Raising a 2-RDM bound without knowing the answer: 7 electrons in 6 orbitals of the radical cation of 1,4-dioxane

C₄H₈O₂⁺, the radical cation of 1,4-dioxane (SMILES C1COCCO1, with its heavy atoms numbered from the left). Bond lengths in Å: C1–C2, C4–C5 1.59. We keep 7 electrons in 6 delocalized ROHF/6-31G* orbitals of the doublet, named by their main parts, and freeze the other 40. Filled in the mean field: 1 = p(O3) − p(O6), 2 = sp(C1) + sp(C2) − sp(C4) − sp(C5), 3 = p(O3) + p(O6). Half filled: 4 = p(O3) − p(O6). Empty: 5 = σ*(C1–C2) + σ*(C4–C5), 6 = σ*(C1–C2) − σ*(C4–C5).

H = Σ h_pq E_pq + ½ Σ (pq|rs)(E_pq E_rs − δ_qr E_ps), where E_pq = a_p†a_q + b_p†b_q, and a and b annihilate up and down electrons. Our bounds are for this finite model, defined by these rounded integrals, with h_pq = h_qp, (pq|rs) = (qp|rs) = (rs|pq) and all others zero. All energies are in millihartree.
h11 = −2829, h22 = −2694, h33 = −2849, h44 = −2620, h55 = −1918, h66 = −1902, h14 = −76, h36 = −67
(11|11) = 424, (11|22) = 300, (11|33) = 446, (11|44) = 362, (11|55) = 299, (11|66) = 309, (22|22) = 432, (22|33) = 288, (22|44) = 336, (22|55) = 409, (22|66) = 402, (33|33) = 474, (33|44) = 373, (33|55) = 288, (33|66) = 301, (44|44) = 362, (44|55) = 329, (44|66) = 335, (55|55) = 410, (55|66) = 403, (66|66) = 398
(12|12) = 24, (13|13) = 238, (14|14) = 28, (15|15) = 10, (16|16) = 12, (23|23) = 1, (24|24) = 82, (25|25) = 83, (26|26) = 69, (34|34) = 49, (35|35) = 2, (36|36) = 5, (45|45) = 28, (46|46) = 51, (56|56) = 190
(11|14) = 42, (11|36) = 17, (22|14) = −24, (33|14) = 56, (33|36) = 23, (44|14) = 20, (44|36) = 13, (55|14) = −22, (55|36) = −2, (66|14) = −17
(12|24) = −43, (12|35) = −5, (12|56) = 64, (13|16) = −6, (13|25) = −48, (13|34) = 94, (13|46) = 72, (14|36) = 10, (15|23) = −3, (15|26) = 24, (15|45) = −15, (16|25) = 27, (16|34) = 4, (16|46) = −17, (23|26) = −4, (23|45) = 3, (24|35) = 8, (24|56) = −118, (25|34) = −13, (25|46) = −57, (26|45) = −43, (34|46) = 28, (35|56) = −13

We want a good lower bound on the energy E of the lowest doublet, and will compare with a trial state only at the end. The variational 2-RDM (two-electron reduced density matrix) lower bound, or bootstrap, is a semidefinite program. Its unknowns are the one- and two-body moments (expectation values), and it minimizes ⟨H⟩ under conditions that the true state meets. The moments that it finds, the minimizer, need not be those of any state. They can be taken real, and averaged over spin rotations and the changes of orbitals' signs that leave H unchanged. For an open shell, averaging over rotations makes the program smaller but the bound weaker. We start with the sum rules ⟨N⟩ = 7, ⟨E_pq N⟩ = 7⟨E_pq⟩ and ⟨S²⟩ = ¾, and with ⟨O†O⟩ ≥ 0 for every O that removes two electrons (the P condition), adds two (Q) or moves one (G). At each step we try further conditions, going on to larger ones, up to a limit, if none gains much. We shortlist them by their results, and from that list keep the cheapest that gains at least three quarters as much as the best.

For orbital 1, say, α1 = a1†a1, β1 = b1†b1, α1′ = 1 − α1, n1 = E11, m1 = 2 − n1, q1 = n1 − 1, S1 is its spin, and z1, s1 and d1 project on zero, single and double occupation. Numbers are computed in floating point unless they are called proved. Proved bounds are rounded outwards. Unproved energies and gains can be off by 1 in their last digit, as we round them so that they add up. Working uses the printed numbers, an expectation value given without working uses the unrounded moments, and a 0 may be a small number rounded.

Step 1. P, Q and G give −12460.508. We show a few of the moments, rounded, in units of 10⁻⁴.
moment | meaning | minimizer
m2 | holes in orbital 2 | 129
n5 | electrons in orbital 5 | 128
n6 | electrons in orbital 6 | 121
m2n5 | holes in orbital 2 times electrons in orbital 5 | 236
m2n6 | holes in orbital 2 times electrons in orbital 6 | 209
n5n6 | electrons in orbital 5 times electrons in orbital 6 | 183
S4·S6 | spin correlation of orbital 4 and orbital 6 | −43
S3·S4 | spin correlation of orbital 3 and orbital 4 | −28
S4·S5 | spin correlation of orbital 4 and orbital 5 | 19
E52² | a pair from orbital 2 to orbital 5 | −1158
E62² | a pair from orbital 2 to orbital 6 | −1067
E42E53 | electrons from orbital 2 to orbital 4 and from orbital 3 to orbital 5 | −749

Erdahl's T1 condition is ⟨O†O + OO†⟩ ≥ 0 for any sum O of products of three annihilators. The three-body terms cancel. T2 is like T1, but for products of a creator followed by two annihilators. The negative eigenvalues of the whole T1 matrix, over spin orbitals, add up to −948 in those units, with most weight on products of the orbitals 236 (10%), 246 (9%), 256 (7%) and 345 (7%). Those of T2 add up to −4287, led by 5†26 (6%), 6†25 (5%), 6†46 (5%) and 4†26 (5%).

To find the numbered tests, we scan thousands of simple inequalities at the minimizer, and pick a few that it breaks, favouring short ones with a large estimated gain.

(1) This tests the amplitude for moving a pair from orbital 2 to orbital 6 with the T1 operators u = a2b2a5 and v = a5a6b6, writing (u,v) for ⟨u†v + vu†⟩.
(u,u) = ⟨α2β2α5 + α2′β2′α5′⟩ = ⟨½ n5 + z2 − ½ m2n5⟩ = ½(128) + 62 − ½(236) = 8
(v,v) = ⟨α5α6β6 + α5′α6′β6′⟩ = ⟨1 − ½ n5 − n6 + d6 + ½ n5n6⟩ = 10000 − ½(128) − 121 + 51 + ½(183) = 9957.5
(u,v) = ⟨a6†b6†b2a2⟩ = ⟨½ E62²⟩ = ½(−1067) = −533.5
For O = 20u + v, (O,O) = 400(8) + 9957.5 + 40(−533.5) = −8182.5, which is impossible.

(2) An odd number of electrons in orbital 4 leaves a net spin. With Y = q4 and T = S4 + 2 S6, Y + 2Tz is odd, so its square is at least 1, and averaging over rotations gives 3Y² + 4T² ≥ 3.
⟨Y²⟩ = ⟨1 − s4⟩ = 10000 − 9958 = 42
⟨T²⟩ = ⟨¾ s4 + 3 s6 + 4 S4·S6⟩ = ¾(9958) + 3(19) + 4(−43) = 7353.5
⟨3Y² + 4T² − 3⟩ = 3(42) + 4(7353.5) − 30000 = −460, which is impossible.

(3) The spin of orbital 4 can couple to orbital 5 only while that holds one electron, and S4·S5 is −¾ in a singlet and ¼ in a triplet. So S4·S5 ≤ ¼ s5.
⟨¼ s5 − S4·S5⟩ = ¼(14) − 19 = −15.5, which is impossible.

T2′ extends T2 by letting each of its two squares add its own single annihilators, on any of the same orbitals, to O. Braces limit O to some orbitals. Three sets in braces give the orbitals for each of O's three factors. Doublet or quartet limits O to that spin. We can ask that a few orbitals have a positive reduced density matrix, with only the electron numbers and spins that the other orbitals can complete. Its higher moments are new unknowns, shared with any other condition on those orbitals.
A condition's cost is its number of Lagrange multipliers: one for an equation or inequality, and r(r + 1)/2 for each spin block with r rows, which makes 2034 for P, Q and G. Its least eigenvalue is that of its matrix at the current minimizer, in the moments' units, with a row for each distinct product of operators. Its gain is the rise in the bound when we add it and solve again. A density matrix has a row for each allowed state. Higher moments are chosen to make the least eigenvalue as large as possible, even where kept conditions share them.
To search for good orbitals for a type of condition, we estimate the gains of many choices, solve with up to three of the most promising, and list the best. Other candidates may just take the orbitals of a numbered test. In all we solve with 18 conditions, and list 10.
condition | cost | least eigenvalue | gain
(3) alone | 1 | – | 0.092
(2) alone | 1 | – | 0.126
T1 on {5}{2,6}{2,6} | 11 | −20 | 0.333
density matrix of {4,5} | 15 | −7.8 | 0.104
density matrix of {4,6} | 15 | −4.8 | 0.135
quartet T2 on {2,5,6} | 45 | −36 | 0.725
doublet T2 on {2,6}†{2,5}{5,6} | 105 | −23 | 0.623
T2′ on {5,6}†{4}{5,6} | 115 | −21 | 0.485
(1) for every choice of orbitals | 120 | – | 0.311
T1 on {2,4}{3,6}{5,6} | 126 | −39 | 0.995
We keep T1 on {2,4}{3,6}{5,6}, and the bound rises to −12459.513.

Step 2. From here on we mostly pick moments that have changed a lot, or that a test below depends on.
moment | meaning | last minimizer | minimizer
n5 | electrons in orbital 5 | 128 | 120
q4n6 | excess electrons in orbital 4 times electrons in orbital 6 | 13 | −11
S2·S4 | spin correlation of orbital 2 and orbital 4 | −17 | 5
S4·S6 | spin correlation of orbital 4 and orbital 6 | −43 | −19
E51E62 | electrons from orbital 1 to orbital 5 and from orbital 2 to orbital 6 | −265 | −376

The negative eigenvalues of T1 add up to −588, led by 246 (10%), 245 (8%), 225 (6%) and 125 (5%). Those of T2 add up to −2656, led by 6†25 (7%), 5†26 (6%), 6†46 (4%) and 5†25 (4%).

(4) W = S5·S6 − 2 S4·S5 vanishes unless orbital 5 has an unpaired electron. If only orbital 6 has one too, W ≥ −¾, and if only 4 has, W ≥ −½. If both have, W is −¼ in the quartet and ¼ ± ½√7 in the doublets. So, rounding down, W ≥ −(9/8) s5.
⟨(9/8) s5 + S5·S6 − 2 S4·S5⟩ = (9/8)(15) + (−12) − 2(11) ≈ −17.1, which is impossible.

(5) This tests the amplitude for moving two electrons from orbitals 2 and 5 to orbitals 4 and 6 with the T1 operators u = a4b4a6, v = a2b4a5 and w = b2a4a5.
(u,u) = ⟨α4β4α6 + α4′β4′α6′⟩ = ⟨½ − ½ q4 − ½ s4 + ½ q4n6⟩ = 5000 − ½(35) − ½(9960) + ½(−11) = −3, which is already impossible
(v,v) = ⟨α2β4α5 + α2′β4′α5′⟩ = ⟨¼ m2 + ¼ n5 − ¼ m2q4 − ¼ m2n5 + ¼ q4n5 − ⅓ S2·S4 + ⅓ S2·S5 − ⅓ S4·S5⟩ = ¼(133) + ¼(120) − ¼(1) − ¼(220) + ¼(−9) − ⅓(5) + ⅓(−4) − ⅓(11) ≈ −0.9, which is already impossible
(w,w) = ⟨β2α4α5 + β2′α4′α5′⟩ = ⟨¼ m2 + ¼ n5 − ¼ m2q4 − ¼ m2n5 + ¼ q4n5 − ⅓ S2·S4 − ⅓ S2·S5 + ⅓ S4·S5⟩ = ¼(133) + ¼(120) − ¼(1) − ¼(220) + ¼(−9) − ⅓(5) − ⅓(−4) + ⅓(11) ≈ 9.1
(u,v) = ⟨a4†a6†a5a2⟩ = ⟨⅙ E42E65 − ⅙ E62E45⟩ = ⅙(25) − ⅙(−5) = 5
(u,w) = ⟨−a6†b4†b2a5⟩ = ⟨−⅓ E42E65 − ⅙ E62E45⟩ = −⅓(25) − ⅙(−5) = −7.5
(v,w) = ⟨−a2†b4†b2a4⟩ = ⟨⅔ S2·S4⟩ = ⅔(5) ≈ 3.3
For O = 4u − 3v + 2w, (O,O) = 16(−3) + 9(−0.9) + 4(9.1) − 24(5) + 16(−7.5) − 12(3.3) ≈ −299, which is impossible.

(6) An odd number of electrons in orbitals 2, 5 and 6 leaves a net spin. With Y = m2 − 2 q4 − n5 − n6 + 1 and T = S2 + S5 + S6, Y + 2Tz is odd, so 3Y² + 4T² ≥ 3.
⟨Y²⟩ = ⟨5 + 3 m2 − 4 q4 − n5 − n6 + 2 z2 − 4 s4 + 2 d5 + 2 d6 − 4 m2q4 − 2 m2n5 − 2 m2n6 + 4 q4n5 + 4 q4n6 + 2 n5n6⟩ = 50000 + 3(133) − 4(35) − 120 − 113 + 2(60) − 4(9960) + 2(53) + 2(47) − 4(1) − 2(220) − 2(181) + 4(−9) + 4(−11) + 2(153) = 9926
⟨T²⟩ = ⟨¾ s2 + ¾ s5 + ¾ s6 + 2 S2·S5 + 2 S2·S6 + 2 S5·S6⟩ = ¾(13) + ¾(15) + ¾(20) + 2(−4) + 2(3) + 2(−12) = 10
⟨3Y² + 4T² − 3⟩ = 3(9926) + 4(10) − 30000 = −182, which is impossible.

We solve with 19 conditions, and list 10.
condition | cost | least eigenvalue | gain
(6) alone | 1 | – | 0.013
density matrix of {4,5} | 15 | −3.8 | 0.039
T1 on {4}{2,4}{5,6} | 24 | −12 | 0.101
quartet T2 on {2,5,6} | 45 | −29 | 0.343
T2 on {5,6}†{4}{5,6} | 46 | −9.4 | 0.127
doublet T2 on {5,6}†{4}{3,5,6} | 78 | −14 | 0.111
density matrix of {4,5,6} | 104 | −1.3 | 0.181
(4) for every choice of orbitals | 120 | – | 0.046
T1 on {5,6}{1,2,4}{1,2,4} | 192 | −17 | 0.608
T1 on {2,4,5,6} | 220 | −20 | 0.461
We keep T1 on {5,6}{1,2,4}{1,2,4}, and the bound rises to −12458.905.

Step 3. The unit is now 10⁻⁵.
moment | meaning | last minimizer | minimizer
s4 | orbital 4 singly occupied | 99605 | 99382
m1q4 | holes in orbital 1 times excess electrons in orbital 4 | 12 | 287
m3n5 | holes in orbital 3 times electrons in orbital 5 | 607 | 748
q4n6 | excess electrons in orbital 4 times electrons in orbital 6 | −113 | −275
E61E64 | electrons from orbital 1 to orbital 6 and from orbital 4 to orbital 6 | 625 | 1054

The negative eigenvalues of T1 add up to −4524, led by 246 (10%), 225 (8%), 356 (6%) and 245 (5%). Those of T2 add up to −20687, led by 6†25 (8%), 5†26 (7%), 6†46 (4%) and 2†25 (4%).

(7) This tests the amplitude for moving an electron from orbital 1 to orbital 4 with the T1 operators u = a2a3a5, v = a3a4a6 and w = a1a3a6.
(u,u) = ⟨α2α3α5 + α2′α3′α5′⟩ = ⟨½ n5 + ¼ m2m3 − ¼ m2n5 − ¼ m3n5 + ⅓ S2·S3 + ⅓ S2·S5 + ⅓ S3·S5⟩ = 13
(v,v) = ⟨α3α4α6 + α3′α4′α6′⟩ = ⟨¼ m3 + ¼ n6 − ¼ m3q4 − ¼ m3n6 + ¼ q4n6 + ⅓ S3·S4 + ⅓ S3·S6 + ⅓ S4·S6⟩ = 21
(w,w) = ⟨α1α3α6 + α1′α3′α6′⟩ = ⟨½ n6 + ¼ m1m3 − ¼ m1n6 − ¼ m3n6 + ⅓ S1·S3 + ⅓ S1·S6 + ⅓ S3·S6⟩ = 303
(u,v) = ⟨−a4†a6†a5a2⟩ = ⟨−⅙ E42E65 + ⅙ E62E45⟩ = −17
(u,w) = ⟨a1†a6†a5a2⟩ = ⟨⅙ E12E65 − ⅙ E62E15⟩ = −51
(v,w) = ⟨a4†a1α3′ − a4†a1α6⟩ = ⟨⅙ E41m3 − ⅙ E41n6 + ⅙ E43E31 + ⅙ E61E46⟩ = −84
For O = 3u + 3v + w, (O,O) = 9(13) + 9(21) + 303 + 18(−17) + 6(−51) + 6(−84) = −507, which is impossible.

We solve with 14 conditions, and list 7.
condition | cost | least eigenvalue | gain
(7) alone | 1 | – | 0.103
T2′ on {1,4}†{2}{5} | 81 | −58 | 0.029
density matrix of {2,5,6} | 104 | −35 | 0.515
T2 on {3,4}†{2,5,6}{2,5,6} | 192 | −198 | 0.278
T1 on {2,4,5,6} | 220 | −218 | 0.307
doublet T2 on {2,5,6}†{5}{2,3,4,6} | 300 | −194 | 0.254
T1 on {2,5}{2,4,5,6}{3,4,5,6} | 510 | −245 | 0.784
We keep T1 on {2,5}{2,4,5,6}{3,4,5,6}, and the bound rises to −12458.121.

Step 4. The unit is now 10⁻⁴.
moment | meaning | last minimizer | minimizer
n6 | electrons in orbital 6 | 108 | 98
m2m3 | holes in orbital 2 times holes in orbital 3 | 71 | 29
n5n6 | electrons in orbital 5 times electrons in orbital 6 | 147 | 82
E12E65 | electrons from orbital 2 to orbital 1 and from orbital 5 to orbital 6 | −24 | −51
E42E65 | electrons from orbital 2 to orbital 4 and from orbital 5 to orbital 6 | 11 | 34

The negative eigenvalues of T1 add up to −161, led by 235 (12%), 146 (10%), 236 (9%) and 246 (8%). Those of T2 add up to −777, led by 5†26 (6%), 6†25 (5%), 2†25 (5%) and 5†25 (4%).

(8) This tests the amplitude for moving two electrons from orbitals 2 and 6 to orbitals 4 and 5 with the T1 operators u = a2b3a6, v = b3a4a5, w = a1b3a5 and x = a3b4a5.
(u,u) = ⟨α2β3α6 + α2′β3′α6′⟩ = ⟨½ n6 + ¼ m2m3 − ¼ m2n6 − ¼ m3n6 − ⅓ S2·S3 + ⅓ S2·S6 − ⅓ S3·S6⟩ = 12
(v,v) = ⟨β3α4α5 + β3′α4′α5′⟩ = ⟨¼ m3 + ¼ n5 − ¼ m3q4 − ¼ m3n5 + ¼ q4n5 − ⅓ S3·S4 − ⅓ S3·S5 + ⅓ S4·S5⟩ = 31
(w,w) = ⟨α1β3α5 + α1′β3′α5′⟩ = ⟨½ n5 + ¼ m1m3 − ¼ m1n5 − ¼ m3n5 − ⅓ S1·S3 + ⅓ S1·S5 − ⅓ S3·S5⟩ = 39
(x,x) = ⟨α3β4α5 + α3′β4′α5′⟩ = ⟨¼ m3 + ¼ n5 − ¼ m3q4 − ¼ m3n5 + ¼ q4n5 − ⅓ S3·S4 + ⅓ S3·S5 − ⅓ S4·S5⟩ = 26
(u,v) = ⟨−a4†a5†a6a2⟩ = ⟨−⅙ E42E56 + ⅙ E52E46⟩ = −14
(u,w) = ⟨a2†a6†a5a1⟩ = ⟨⅙ E21E65 − ⅙ E61E25⟩ = −16
(u,x) = 0
(v,w) = ⟨a4†a1β3′ − a4†a1α5⟩ = ⟨⅓ E41m3 − ⅙ E41n5 − ⅙ E43E31 + ⅙ E51E45⟩ = −5
(v,x) = ⟨−a3†b4†b3a4⟩ = ⟨⅔ S3·S4⟩ = −10
(w,x) = ⟨a3†b4†b3a1⟩ = ⟨−⅙ E41m3 + ⅓ E43E31⟩ = 3
For O = 5u + 3v + 2w + x, (O,O) = 25(12) + 9(31) + 4(39) + 26 + 30(−14) + 20(−16) + 10(0) + 12(−5) + 6(−10) + 4(3) = −87, which is impossible.

We solve with 25 conditions, and list 11.
condition | cost | least eigenvalue | gain
T1 on {3}{5,6}{1,2,4} | 99 | −3.6 | 0.131
density matrix of {2,5,6} | 104 | −0.54 | 0.112
doublet T2 on {3,5,6}†{4}{3,5,6} | 171 | −12 | 0.170
T2 on {3,5,6}†{4}{3,5,6} | 216 | −12 | 0.229
T1 on {3,5}{3,6}{1,2,4} | 276 | −7.2 | 0.328
quartet T2 on {1,2,5,6} | 300 | −6.8 | 0.123
T2′ on {2,5,6} | 606 | −5.0 | 0.062
T2′ on {3,4,5,6}†{4}{2,3,5,6} | 1039 | −12 | 0.256
quartet T2 on {1,2,4,5,6} | 1275 | −8.2 | 0.254
quartet T2 on {2,4,5,6}†{1,3,4,5,6}{2,3,4,5,6} | 1830 | −8.9 | 0.328
all of T1 | 2695 | −8.9 | 0.963
We keep all of T1, and the bound rises to −12457.158.

Step 5.
moment | meaning | last minimizer | minimizer
q4 | excess electrons in orbital 4 | 22 | 37
m2q4 | holes in orbital 2 times excess electrons in orbital 4 | −7 | 21
q4n6 | excess electrons in orbital 4 times electrons in orbital 6 | −16 | 7
E42E56 | electrons from orbital 2 to orbital 4 and from orbital 6 to orbital 5 | 43 | 48
E61E64 | electrons from orbital 1 to orbital 6 and from orbital 4 to orbital 6 | 106 | 136

The whole T1 matrix has hardly any negative part. The negative eigenvalues of T2 add up to −274, led by 6†46 (7%), 6†26 (5%), 6†56 (5%) and 6†25 (5%).

We solve with 11 conditions, and list 7.
condition | cost | least eigenvalue | gain
T1 on {3,5}{3,6}{1,2,4} | 276 | 0 | 0.000
T2′ on {2,4}†{2,5,6}{4,5,6} | 744 | −2.5 | 0.024
density matrix of {2,4,5,6} | 846 | −0.43 | 0.374
density matrices of {2,4,5,6} and {3,4,5,6} | 1692 | −0.44 | 0.552
doublet T2 on {3,4,5,6}†{4,5,6}{2,3,5,6} | 3240 | −6.9 | 0.209
doublet T2 on {2,3,5,6}†{2,4,5,6}{1,2,3,4,5,6} | 8256 | −8.9 | 0.449
T2 on {2,3,4,5,6}†{2,4,5,6}{2,3,4,5,6} | 8535 | −7.6 | 0.355
The last addition has cut the gain of T1 on {3,5}{3,6}{1,2,4} from 0.328 to 0.000. We keep the density matrices of {2,4,5,6} and {3,4,5,6}, and the bound rises to −12456.606.

We stop here, at our limit of five steps.

How much is still missing? The bound has risen by 3.902, while the sum of T2's negative eigenvalues, in units of 10⁻⁴, has gone from −4287 to −100. But that sum can't see what T2 itself misses, so a small one doesn't mean a small gap. To know, we need an upper bound.
A configuration lists the number of electrons in each orbital. The upper bound comes from a trial state, here the lowest doublet eigenvector, at −12456.147. Its main configurations, with their weights rounded down, are 222100 98.8%, 202120 0.26%, 212011 0.26%, 202102 0.16%, 221101 0.12%, 112111 0.11%. So the gap was 4.361 and is now 0.459, with 89% of it closed.

These five additions cost 5215. Leaving out each addition in turn would lose 0.000, 0.000, 0.000, 0.359 and 0.552. So T1 on {2,5}{2,4,5,6}{3,4,5,6}, for one, could now be dropped. For comparison, P, Q and G would leave 1.011 with all of T1 at a cost of 2695, or 0.047 with all of T2′ at a cost of 30201.

For the member of the multiplet with Sz = S, which S₊ annihilates, instead of the average over rotations, P, Q and G alone would cost 5772 and leave an energy gap of 1.154.

For the conditions that we kept, the Lagrange multipliers write H as a constant plus terms with nonnegative expectation values (a sum-of-squares certificate, too long to print). Rounding them and the trial state, checking in exact arithmetic and rounding the result outwards proves −12456.607 ≤ E ≤ −12456.147.
Evaluating the certificate in the trial state shows where the remaining gap is, rounded so as to add up: 0.015 in P, 0.033 in Q, 0.133 in G, 0.194 in all of T1 and 0.084 in the density matrices of {2,4,5,6} and {3,4,5,6}. The other conditions have under 0.001 each.